Casimir bounds for Cr₁₁ as a gyroelongated pentagonal pyramid

All 11 sites are Cr³⁺ (s = 3/2). H = Σ J Sᵢ·Sⱼ over 25 bonds (model values, cm⁻¹):
J = 6 on the path 1–2–…–10, 1–5, 1–6, 1–7, 2–7, 2–8, 3–8, 3–9, 4–9, 4–10, 5–10, 6–10
J = 4 on 1–11, 2–11, 3–11, 4–11, 5–11
Bound E₀, the lowest of its 4,194,304 energies, by splitting H into solvable pieces.

Bounds, including those in the coupled state's steps, are rounded outwards (lower ones down, upper ones up). Gaps, the slack and its shares come from the printed numbers.

If H is a sum of pieces, E₀ is at least the sum of their lowest eigenvalues. S(A) sums the spins on the sites A, so S(A)² = Σ s(s+1) + 2Σ Sᵢ·Sⱼ. Two such spins of sizes a and b, coupled to c (written a ⊗ b → c), have S(A)·S(B) = [c(c+1) − a(a+1) − b(b+1)]/2. Images are under the 10 symmetries generated by (2 5)(3 4)(6 7)(8 10) and (1 2 3 4 5)(6 7 8 9 10).

Minimizing each bond, E₀ ≥ −20×6×(3/2)×(3/2 + 1) − 5×4×(3/2)×(3/2 + 1) = −525. That would need S₁·S(2,5,6,7,11) = −5×3.75 = −18.75, below its minimum −12.75.

A star is a site with some of its neighbours. A linear program shares the couplings among stars:
  3 S₁·S(2,5,6,7,11) ≥ −3×(3/2)×(15/2 + 1) = −38.25 [5 images]
  S₁₁·S(1…5) ≥ −(3/2)×(15/2 + 1) = −12.75
  3 S₆·S(1,5,7,10) ≥ −3×(3/2)×(6 + 1) = −31.5; likewise S₇·S(1,2,6,8), S₈·S(2,3,7,9), S₉·S(3,4,8,10) and S₁₀·S(4,5,6,9)
Pairs in several pieces get their full J: 2×3 = 6 on 1–2, 1–6, 6–7; 3 + 1 = 4 on 1–11 (and pairs equivalent by symmetry). So E₀ ≥ −5×38.25 − 12.75 − 5×31.5 = −361.5. No weights do better: ⟨Sᵢ·Sⱼ⟩ = −2.85 on 1–2; −2.25 on 1–6; −2.55 on 1–11; −3 on 6–7 (and images) obeys all such inequalities at this energy. But it makes S(1,2,11)² = 11.25 + 2×(−2.85 − 2×2.55) = −4.65, below its minimum 0.75.

Adding triangles:
  2 S₁·S(2,5) ≥ −2×(3/2)×(3 + 1) = −12; likewise S₂·S(1,3), S₃·S(2,4), S₄·S(3,5) and S₅·S(1,4)
  S(1,2,11)² ≥ (1/2)×(3/2) = 0.75; likewise S(1,5,11)², S(2,3,11)², S(3,4,11)² and S(4,5,11)²
  3 S(1,6,7)² ≥ 3×(1/2)×(3/2) = 2.25; likewise S(2,7,8)², S(3,8,9)², S(4,9,10)² and S(5,6,10)²
Pairs in several pieces get their full J: 3×2 = 6 on 1–2; 2×2 = 4 on 1–11 (and pairs equivalent by symmetry). Subtract the squares' s(s+1) terms, 60×3.75 = 225. So E₀ ≥ −5×12 + 5×0.75 + 5×2.25 − 225 = −270. Bicliques such as S(1,2)·S(7,11) gain nothing.

S(A)², S(B)² and S(A)·S(B) commute, so mixed pieces are solvable too, bonded or not:
  −(3/20) S₁·S(2,3,4,8,10) + (1/40) S(2,3,4,8,10)² is least at 3/2 ⊗ 9/2 → 6: −(3/20)×(27/4) + (1/40)×(99/4) = −63/160 [10 images]
  (3/2) S₁·S(2,5,6,7,11) + (1/4) S(2,5,6,7,11)² is least at 3/2 ⊗ 9/2 → 3: (3/2)×(−33/4) + (1/4)×(99/4) = −99/16 [5 images]
  −(1/10) S₁·S(3,4,6,8,10) + (1/40) S(3,4,6,8,10)² is least at 3/2 ⊗ 5/2 → 4: −(1/10)×(15/4) + (1/40)×(35/4) = −5/32 [10 images]
  −(1/5) S(1,2,6)·S(4,8,9) + (1/10) S(1,2,6)² + (3/40) S(4,8,9)² is least at 1/2 ⊗ 1/2 → 1: −(1/5)×(1/4) + (1/10)×(3/4) + (3/40)×(3/4) = 13/160 [10 images]
  −(3/10) S₆·S(1,2,4,9,11) + (1/20) S(1,2,4,9,11)² is least at 3/2 ⊗ 9/2 → 6: −(3/10)×(27/4) + (1/20)×(99/4) = −63/80 [10 images]
  −(3/10) S(6,8)·S(1,2,4,11) + (1/20) S(6,8)² + (3/20) S(1,2,4,11)² is least at 3 ⊗ 3 → 6: −(3/10)×9 + (1/20)×12 + (3/20)×12 = −3/10 [5 images]
  (11/20) S₁·S(2,5,6,7) + (1/10) S(2,5,6,7)² is least at 3/2 ⊗ 4 → 5/2: (11/20)×(−15/2) + (1/10)×20 = −17/8 [5 images]
  (49/20) S₆·S(1,5,7,10) + (1/2) S(1,5,7,10)² is least at 3/2 ⊗ 3 → 3/2: (49/20)×(−6) + (1/2)×12 = −87/10 [5 images]
  −(1/10) S₁·S₈ ≥ −(1/10)×(3/2)×(3/2) = −9/40; likewise S₁·S₁₀, S₂·S₆, S₂·S₉, S₃·S₇, S₃·S₁₀, S₄·S₆, S₄·S₈, S₅·S₇ and S₅·S₉
Pairs in several pieces get their full J: 2×3/2 + 1 + 2×11/20 + 3/10 + 2×1/5 + 2×1/10 + 6×1/20 − 2×3/20 = 6 on 1–2; 1/2 + 2×3/10 + 1/5 + 4×1/10 + 2×1/20 − 4×1/10 − 4×3/20 − 4×1/5 = 0 on 1–3; 49/20 + 3/2 + 1 + 11/20 + 1/2 + 2×1/5 + 3/20 + 1/10 + 5×1/20 − 1/10 − 1/5 − 2×3/10 = 6 on 1–6; 1 + 1/2 + 2×1/5 + 3/20 + 1/10 + 5×1/20 − 3×1/10 − 2×3/20 − 3×1/5 − 4×3/10 = 0 on 1–8; 2×1/10 + 4×1/20 − 2×1/5 = 0 on 1–9; 3/2 + 2×1/2 + 3×3/10 + 6×1/10 = 4 on 1–11; 2×49/20 + 1/2 + 1/5 + 2×3/20 + 2×1/20 = 6 on 6–7; 1 + 1/10 + 6×1/20 − 4×1/5 − 2×3/10 = 0 on 6–8; 2×1/2 + 2×1/10 − 4×3/10 = 0 on 6–11 (and pairs equivalent by symmetry). Subtract the squares' s(s+1) terms, 32×(15/4) = 120. So E₀ ≥ −10×63/160 − 5×99/16 − 10×5/32 + 10×13/160 − 10×63/80 − 5×3/10 − 5×17/8 − 5×87/10 − 10×9/40 − 120 = −1771/8.

Any state's mean energy bounds E₀ from above. A collinear state with 2, 4, 5, 6, 8 down frustrates 1–7, 1–11, 2–8, 3–9, 3–11, 4–5, 5–6, 9–10 and gives −14×13.5 − 3×9 + 2×9 + 6×13.5 = −117. In a coupled state Sᵢ acts as gᵢS(A) (projection theorem), with g = 1 at first. Joining A to B adds the energy K times the product S(A)·S(B), where K = Σ J gᵢgⱼ over the bonds between them:
  Align S(1,8) to 3: g = 1/2.
  Align S(3,5) to 3: g = 1/2.
  Align S(6,9) to 3: g = 1/2.
  S(6,9) with S₁₀, 3 ⊗ 3/2 → 3/2: product (3.75 − 12 − 3.75)/2 = −6, K = 2×6×(1/2) = 6, energy −36; g scales by (12 − 6)/3.75 = 8/5 and −3/5.
  S(3,5) with S₁₁, 3 ⊗ 3/2 → 7/2: product (15.75 − 12 − 3.75)/2 = 0, K = 2×4×(1/2) = 4, energy 0; g scales by (12 + 0)/15.75 = 16/21 and 5/21.
  S₂ with S(6,9,10), 3/2 ⊗ 3/2 → 3: product (12 − 3.75 − 3.75)/2 = 2.25, K = 0, energy 0; g scales by 1/2 and 1/2.
  S(3,5,11) with S₄, 7/2 ⊗ 3/2 → 2: product (6 − 15.75 − 3.75)/2 = −6.75, K = 2×6×(8/21) + 4×(5/21) = 116/21, energy −261/7; g scales by (15.75 − 6.75)/6 = 3/2 and −1/2.
  S(3,4,5,11) with S₇, 2 ⊗ 3/2 → 7/2: product (15.75 − 6 − 3.75)/2 = 3, K = 0, energy 0; g scales by (6 + 3)/15.75 = 4/7 and 3/7.
  S(1,8) with S(2,6,9,10), 3 ⊗ 3 → 3: product (12 − 12 − 12)/2 = −6, K = 2×6×(1/2)×(1/2) + 2×6×(2/5)×(1/2) = 5.4, energy −32.4; g scales by 1/2 and 1/2.
  S(1,2,6,8,9,10) with S(3,4,5,7,11), 3 ⊗ 7/2 → 1/2: product (0.75 − 12 − 15.75)/2 = −13.5, K = 463/98, energy < −63.78.
So E₀ ≤ −36 − 261/7 − 32.4 − 63.78 < −169.46, with S = 1/2.

method | certified E₀ | relative gap to −194.62
25 bonds | ≥ −525.00 | 170%
+ 211 stars | ≥ −361.50 | 86%
+ 15 triangles | ≥ −270.00 | 39%
+ 20 bicliques | ≥ −270.00 | 39%
70 pieces as above | ≥ −221.38 | 14%
best mixed pieces found on pairs, ≤ 6 connected sites, stars or bicliques (0.1 s) | ≥ −217.94 | 12%
SDP, ⟨O†O⟩ ≥ 0 for O linear in the spins (9 moments, <0.1 s) | ≥ −259.15 | 33%
SDP, O quadratic (189 moments, 0.2 s) | ≥ −202.09 | 3.8%
collinear | ≤ −117.00 | 40%
coupled | ≤ −169.46 | 13%
matrix-product state (80 multiplets kept, S = 1/2, 3 s) | ≤ −194.62 | 0

Uncertified ⟨Sᵢ·Sⱼ⟩, averaged over images, in the matrix-product state (coupled state in brackets): −2.02 (−1.77) on 1–2, −0.90 (−0.76) on 1–6, −0.64 (−0.60) on 1–11, −2.25 (−1.96) on 6–7. The last split's slack, −194.62 + 221.375 = 26.755, divides among its pieces by how far their means in that state (from unrounded correlations) exceed their minima:
piece | mean | minimum | share with images
−0.2 S(1,2,6)·S(4,8,9) + 0.1 S(1,2,6)² + 0.075 S(4,8,9)² | 0.56 | 13/160 | 18%
−0.3 S₆·S(1,2,4,9,11) + 0.05 S(1,2,4,9,11)² | −0.36 | −0.7875 | 16%
2.45 S₆·S(1,5,7,10) + 0.5 S(1,5,7,10)² | −7.87 | −8.7 | 16%
−0.3 S(6,8)·S(1,2,4,11) + 0.05 S(6,8)² + 0.15 S(1,2,4,11)² | 0.47 | −0.3 | 14%
1.5 S₁·S(2,5,6,7,11) + 0.25 S(2,5,6,7,11)² | −5.62 | −6.1875 | 11%
−0.15 S₁·S(2,3,4,8,10) + 0.025 S(2,3,4,8,10)² | −0.13 | −63/160 | 10%
0.55 S₁·S(2,5,6,7) + 0.1 S(2,5,6,7)² | −1.74 | −2.125 | 7%
−0.1 S₁·S(3,4,6,8,10) + 0.025 S(3,4,6,8,10)² | 0.0003 | −5/32 | 6%
−0.1 S₁·S₈ | −0.16 | −0.225 | 2%